Exactly solvable pieces for the spin-3/2 Heisenberg model on the martini lattice with the short diagonals of its nonagons, J = (1, 1, 1, 1)

Spins 3/2 sit on the infinite martini lattice with the short diagonals of its nonagons. Its 2D cell has four sites (A, B1 to B3), and B1(0,1) is B1 shifted by (0,1) cells. Each cell's 15 bonds form four symmetry classes:
class 1, J₁ = 1: B1–B2, B1–B3, B2–B3 (making triangles)
class 2, J₂ = 1: A–B1(0,1), A–B2(1,0), A–B3 (making three-arm stars)
class 3, J₃ = 1: B1–B2(1,−1), B1–B3(0,−1), B2–B3(−1,0) (short diagonals, making triangles)
class 4, J₄ = 1: A–B1, A–B1(1,0), A–B2, A–B2(0,1), A–B3(1,0), A–B3(0,1) (short diagonals, making a connected net)
H = Σ J Sᵢ·Sⱼ counts each bond once, with ħ = 1. Bound the ground-state energy per site, e.

Decimal bounds are rounded outwards (lower ones down, upper ones up). Gaps and percentages come from the printed numbers.

Let cₖ be the mean of ⟨S·S⟩ over class k. The classes have 3/4, 3/4, 3/4 and 3/2 bonds per site, so e = (3/4)c₁ + (3/4)c₂ + (3/4)c₃ + (3/2)c₄. An operator inequality on a small piece, averaged over its symmetry copies, constrains c₁, c₂, c₃ and c₄ in any state. Minimizing e under such constraints gives a lower bound. A piece's sites are numbered as listed, and a sum of spins shares its letter with its quantum number.

Single bonds allow −15/4 ≤ c₁, c₂, c₃, c₄ ≤ 9/4, so e ≥ −225/16, with the optimum c = (−15/4, −15/4, −15/4, −15/4).

Stars.
(a) On the seven-arm star {B1, A, B2, B3, A(−1,0), A(0,−1), B3(0,−1), B2(1,−1)}, K = S₂+…+S₈ and T = S₁+K give S₁·K = (1/2)T(T+1) − (1/2)K(K+1) − 15/8, with minimum −69/4 at (K, T) = (21/2, 9) (next −63/4 at (19/2, 8), then −57/4 at (17/2, 7)). Its bonds 1–3, 1–4 (class 1), 1–6 (class 2), 1–7, 1–8 (class 3) and 1–2, 1–5 (class 4) give 2c₁ + c₂ + 2c₃ + 2c₄ ≥ −69/4, which the last optimum's −105/4 violates.
(b) On the nine-arm star {A, B1, B2, B3, B1(1,0), B1(0,1), B2(1,0), B2(0,1), B3(1,0), B3(0,1)}, K = S₂+…+S₁₀ and T = S₁+K give S₁·K = (1/2)T(T+1) − (1/2)K(K+1) − 15/8, with minimum −87/4 at (K, T) = (27/2, 12) (next −81/4 at (25/2, 11), then −75/4 at (23/2, 10)). Its bonds 1–4, 1–6, 1–7 (class 2) and 1–2, 1–3, 1–5, 1–8, 1–9, 1–10 (class 4) give 3c₂ + 6c₄ ≥ −87/4, which the last optimum's −135/4 violates.
By (a) and (b), e = (3/8)(2c₁ + c₂ + 2c₃ + 2c₄) + (1/8)(3c₂ + 6c₄) ≥ −207/32 − 87/32 = −147/16, now at c = (−9/4, −9/4, −11/4, −5/2).

Simplices.
(c) On the triangle {A, B1, B2}, T = S₁+S₂+S₃ gives S₁·S₂ + S₁·S₃ + S₂·S₃ = (1/2)T(T+1) − 45/8, with minimum −21/4 at T = 1/2 (next −15/4 at 3/2, then −5/4 at 5/2). Its bonds 2–3 (class 1) and 1–2, 1–3 (class 4) give c₁ + 2c₄ ≥ −21/4, which the last optimum's −29/4 violates.
(d) On the tetrahedron {A, B3, B1(0,1), B2(1,0)}, T = S₁+S₂+S₃+S₄ gives S₁·S₂ + S₁·S₃ + S₁·S₄ + S₂·S₃ + S₂·S₄ + S₃·S₄ = (1/2)T(T+1) − 15/2, with minimum −15/2 at T = 0 (next −13/2 at 1, then −9/2 at 2). Its bonds 1–2, 1–3, 1–4 (class 2) and 2–3, 2–4, 3–4 (class 3) give 3c₂ + 3c₃ ≥ −15/2, which the last optimum's −15 violates.
By (c) and (d), e = (3/4)(c₁ + 2c₄) + (1/4)(3c₂ + 3c₃) ≥ −63/16 − 15/8 = −93/16, now at c = (−3/4, −3/4, −7/4, −9/4).

Complete multipartite pieces.
(e) On the triangular bipyramid {B1, B2, B3, A, A(−1,0)}, K = S₄+S₅ and T = S₁+S₂+S₃+K give S₁·S₂ + S₁·S₃ + S₁·K + S₂·S₃ + S₂·K + S₃·K = (1/2)T(T+1) − (1/2)K(K+1) − 45/8, with minimum −45/4 at (K, T) = (3, 1/2) (next −39/4 at (3, 3/2), then −33/4 at (2, 1/2)). Its bonds 1–2, 1–3, 2–3 (class 1), 2–5, 3–4 (class 2) and 1–4, 1–5, 2–4, 3–5 (class 4) give 3c₁ + 2c₂ + 4c₄ ≥ −45/4, which the last optimum's −51/4 violates.
The new optimum also rests on pieces of an earlier kind.
(f) On the six-arm star {A, B1, B2, B1(1,0), B2(0,1), B3(1,0), B3(0,1)}, K = S₂+…+S₇ and T = S₁+K give S₁·K = (1/2)T(T+1) − (1/2)K(K+1) − 15/8, with minimum −15 at (K, T) = (9, 15/2) (next −27/2 at (8, 13/2), then −12 at (7, 11/2)). Its six bonds of class 4 give 6c₄ ≥ −15, which the last optimum's −27/2 satisfies.
(g) The triangle {B1, B3(0,−1), B2(1,−1)} has the levels of (c). Its three bonds of class 3 give 3c₃ ≥ −21/4, which the last optimum's −21/4 just meets.
By (f), (g), (d) and (e), e = (1/12)(6c₄) + (1/6)(3c₃) + (1/12)(3c₂ + 3c₃) + (1/4)(3c₁ + 2c₂ + 4c₄) ≥ −5/4 − 7/8 − 5/8 − 45/16 = −89/16, now at c = (1/12, −3/4, −7/4, −5/2).

Pieces with weighted inner bonds.
(h) On the tetrahedron {A, B3, B1(0,1), B2(1,0)}, K = S₂+S₃+S₄ and T = S₁+K give 3S₁·K + 5(S₂·S₃ + S₂·S₄ + S₃·S₄) = (3/2)T(T+1) + K(K+1) − 135/4, with minimum −30 at (K, T) = (1/2, 1) and (3/2, 0) (next −27 at (3/2, 1), then −24 at (1/2, 2)). Its bonds 1–2, 1–3, 1–4 (class 2) and 2–3, 2–4, 3–4 (class 3), counted with their weights, give 9c₂ + 15c₃ ≥ −30, which the last optimum's −33 violates.
(i) On the 6-site piece {A, A(1,0), A(1,−1), B1(1,0), B2(1,0), B3(1,0)}, K = S₁+S₂+S₃, L = S₄+S₅+S₆ and T = K+L give 7K·L + 11(S₄·S₅ + S₄·S₆ + S₅·S₆) = (7/2)T(T+1) + 2L(L+1) − (7/2)K(K+1) − 495/8, with minimum −110 at (K, L, T) = (9/2, 5/2, 2) and (9/2, 7/2, 1) (next −99 at (9/2, 3/2, 3) and (9/2, 9/2, 0)). Its three class-1, three class-2 and six class-4 bonds, counted with their weights, give 33c₁ + 21c₂ + 42c₄ ≥ −110, which the last optimum's −118 violates.
(j) On the three-triangle windmill {A, B1, B2, B1(1,0), B3(1,0), B2(0,1), B3(0,1)}, K = S₂+S₃, L = S₄+S₅, M = S₆+S₇, N = K+L+M and T = S₁+N give 2S₁·N + S₆·S₇ + S₄·S₅ + S₂·S₃ = T(T+1) − N(N+1) + (1/2)M(M+1) + (1/2)L(L+1) + (1/2)K(K+1) − 15, with minimum −93/4 at (K, L, M, N, T) = (2, 2, 2, 6, 9/2), (2, 2, 3, 7, 11/2), (2, 3, 3, 8, 13/2) and (3, 3, 3, 9, 15/2) (next −89/4), up to swapping like groups of sites. Its bonds 2–3, 4–5, 6–7 (class 1) and 1–2, 1–3, 1–4, 1–5, 1–6, 1–7 (class 4), counted with their weights, give 3c₁ + 12c₄ ≥ −93/4, which the last optimum's −119/4 violates.
(k) On the 7-site piece {B1, B3(0,−1), B2(1,−1), B2, B3, A, A(−1,0)}, K = S₂+S₃, L = S₆+S₇, M = S₄+S₅+L, N = K+M and T = S₁+N give 4S₁·N + 2(S₄·S₅ + S₄·L + S₅·L) + 3S₂·S₃ = 2T(T+1) − 2N(N+1) + M(M+1) − L(L+1) + (3/2)K(K+1) − 105/4, with minimum −183/4 at (K, L, M, N, T) = (1, 3, 2, 3, 3/2), (1, 3, 3, 4, 5/2), (2, 3, 2, 4, 5/2) and (2, 3, 3, 5, 7/2) (next −175/4). Its three class-1, two class-2, three class-3 and four class-4 bonds, counted with their weights, give 10c₁ + 4c₂ + 11c₃ + 12c₄ ≥ −183/4, which the last optimum's −617/12 violates.
By (h), (i), (j) and (k), e = (63/1370)(9c₂ + 15c₃) + (41/2740)(33c₁ + 21c₂ + 42c₄) + (46/685)(3c₁ + 12c₄) + (3/548)(10c₁ + 4c₂ + 11c₃ + 12c₄) ≥ −189/137 − 451/274 − 2139/1370 − 549/2192 = −53017/10960, now at c = (−3397/8220, −1513/1644, −3967/2740, −15077/8220).

Trial states give upper bounds.
Point the spins in a plane, with A at 0°, B1 at 115°, B2 at 245°, B3 at 180°, and turn them by 30° and 330° per cell along the two axes. Then c₁ = (3/2)cos 65° + (3/4)cos 130°, c₂ = (3/2)cos 85° + (3/4)cos 180°, c₃ = (3/2)cos 95° + (3/4)cos 170° and c₄ = (3/4)cos 115° + (3/4)cos 145° + (3/4)cos 150°, so e ≤ −3.3738.
Put B2 and B3 down and A and B1 up in every cell. Then 2 of 3, 2 of 3, 2 of 3 and 4 of 6 bonds are antiparallel, so c = (−3/4, −3/4, −3/4, −3/4) and e ≤ −45/16 = −2.8125.
On each antiparallel bond, with i up and j down, now apply exp(−2iθ SˣᵢSʸⱼ), and write s = sin θ, u = cos θ. These gates commute, and a partner of spin S shortens a site's mean spin by u^(2S). Summing 2S over a site's partners gives m = 18 (A), 12 (B1) and 15 (B2, B3). With g = uᵐ⁻¹, a gated bond's ⟨S·S⟩ is multiplied by gᵢgⱼ + s(gᵢ + gⱼ), and any other's by u^(2S) for each partner that its ends don't share:
  c₁ = (3/4)u⁶ − (3/2)u²⁵ − (3/2)su¹¹ − (3/2)su¹⁴
  c₂ = (3/4)u⁶ − (3/2)u³¹ − (3/2)su¹⁴ − (3/2)su¹⁷
  c₃ = (3/4)u¹⁸ − (3/2)u²⁵ − (3/2)su¹¹ − (3/2)su¹⁴
  c₄ = (3/4)u¹⁸ − (3/2)u³¹ − (3/2)su¹⁴ − (3/2)su¹⁷
At s = 0.09, c ≈ (−0.8797, −0.8439, −0.9146, −0.8788) and e ≤ −3.2968.
Or isolate the braced square {A, B3, B1, B2(1,0)}, repeated in every cell. Rotation-averaged ground states make all other bonds vanish. On {A, B3, B1, B2(1,0)}, K = S₃+S₄ and T = S₁+S₂+K give S₁·S₂ + S₁·K + S₂·K = (1/2)T(T+1) − (1/2)K(K+1) − 15/4, with minimum −39/4 at (K, T) = (3, 0). So e ≤ (−39/4)/4 = −39/16 = −2.4375.

Each row keeps the pieces above it, except in the last column. Gaps run from the exact fractions above to the −3.3738 of the coplanar state, relative to its magnitude.
pieces added | inequalities kept for these pieces (the strongest for each left side) | e ≥ | gap | e ≥ from these and single bonds
single bonds | 8 | −14.0625 | 317% | −14.0625
stars | 40 | −9.1875 | 172% | −9.1875
simplices | 7 | −5.8125 | 72% | −5.8125
complete multipartite pieces | 13 | −5.5625 | 65% | −7.6875
pieces with weighted inner bonds | 1327 | −4.8374 | 43% | −4.8374
The last column also rests on:
  2c₂ + 4c₄ ≥ −33/2, from equal weights on the complete bipartite graph of 2 + 3 sites {A, A(1,0), B1(1,0), B2(1,0), B3(1,0)}
  for complete multipartite pieces, e = (3/4)c₃ + (1/8)(2c₂ + 4c₄) + (1/4)(3c₁ + 2c₂ + 4c₄) ≥ −45/16 − 33/16 − 45/16 = −123/16
Of the inequalities kept in all rows together, 1375 aren't printed above, as no bound in the table needs them.

So −4.8374 ≤ e ≤ −3.3738. The coplanar state, with c ≈ (0.1518, −0.6193, −0.8693, −1.5808), leaves slack 11.3868 in (h), 35.6105 in (i), 4.7358 in (j) and 16.2589 in (k). Multiplied by 63/1370, 41/2740, 46/685 and 3/548, that is 36%, 36%, 22% and 6% of the gap of 1.4636. With e ≤ −3.3738, single bonds and the lettered inequalities force c₁ ≥ −3.606; c₂ ≤ 1.903; −1.750 ≤ c₃ ≤ 1.472; −2.500 ≤ c₄ ≤ 0.780.

Varying J₂ alone also uses:
  −3c₂ + 3c₃ ≥ −6, from weights 1 (2–3, 2–4, 3–4) and −1 (1–2, 1–3, 1–4) on the tetrahedron {A, B3, B1(0,1), B2(1,0)}
  15c₂ + 9c₃ ≥ −30, from weights 5 (1–2, 1–3, 1–4) and 3 (2–3, 2–4, 3–4) on the tetrahedron {A, B3, B1(0,1), B2(1,0)}
  9c₁ + 24c₄ ≥ −195/4, from weights 4 (1–2, 1–3, 1–4, 1–5, 1–6, 1–7) and 3 (2–3, 4–5, 6–7) on the three-triangle windmill {A, B1, B2, B1(1,0), B3(1,0), B2(0,1), B3(0,1)}
  19c₁ + 6c₂ + 22c₃ + 22c₄ ≥ −351/4, from weights 8 (1–2, 1–3, 1–4, 1–5, 1–6, 1–7), 6 (2–3) and 3 (4–5, 4–6, 4–7, 5–6, 5–7) on the 7-site piece {B1, B3(0,−1), B2(1,−1), B2, B3, A, A(−1,0)}
The bound is then a broken line:
J₂ | optimal c | e ≥
0 to 1/27 | (−3/4, 9/28, −47/28, −7/4) | −249/56 + (27/112)J₂
1/27 to 2/9 | (−65/108, 1/4, −7/4, −193/108) | −40/9 + (3/16)J₂
2/9 to 2/7 | (−7/12, 5/24, −7/4, −43/24) | −71/16 + (5/32)J₂
2/7 to 29/70 | (−19/84, −5/12, −7/4, −79/42) | −241/56 − (5/16)J₂
29/70 to 16/15 | (−3397/8220, −1513/1644, −3967/2740, −15077/8220) | −11363/2740 − (1513/2192)J₂
16/15 to 2 | (−19/180, −5/4, −5/4, −86/45) | −233/60 − (15/16)J₂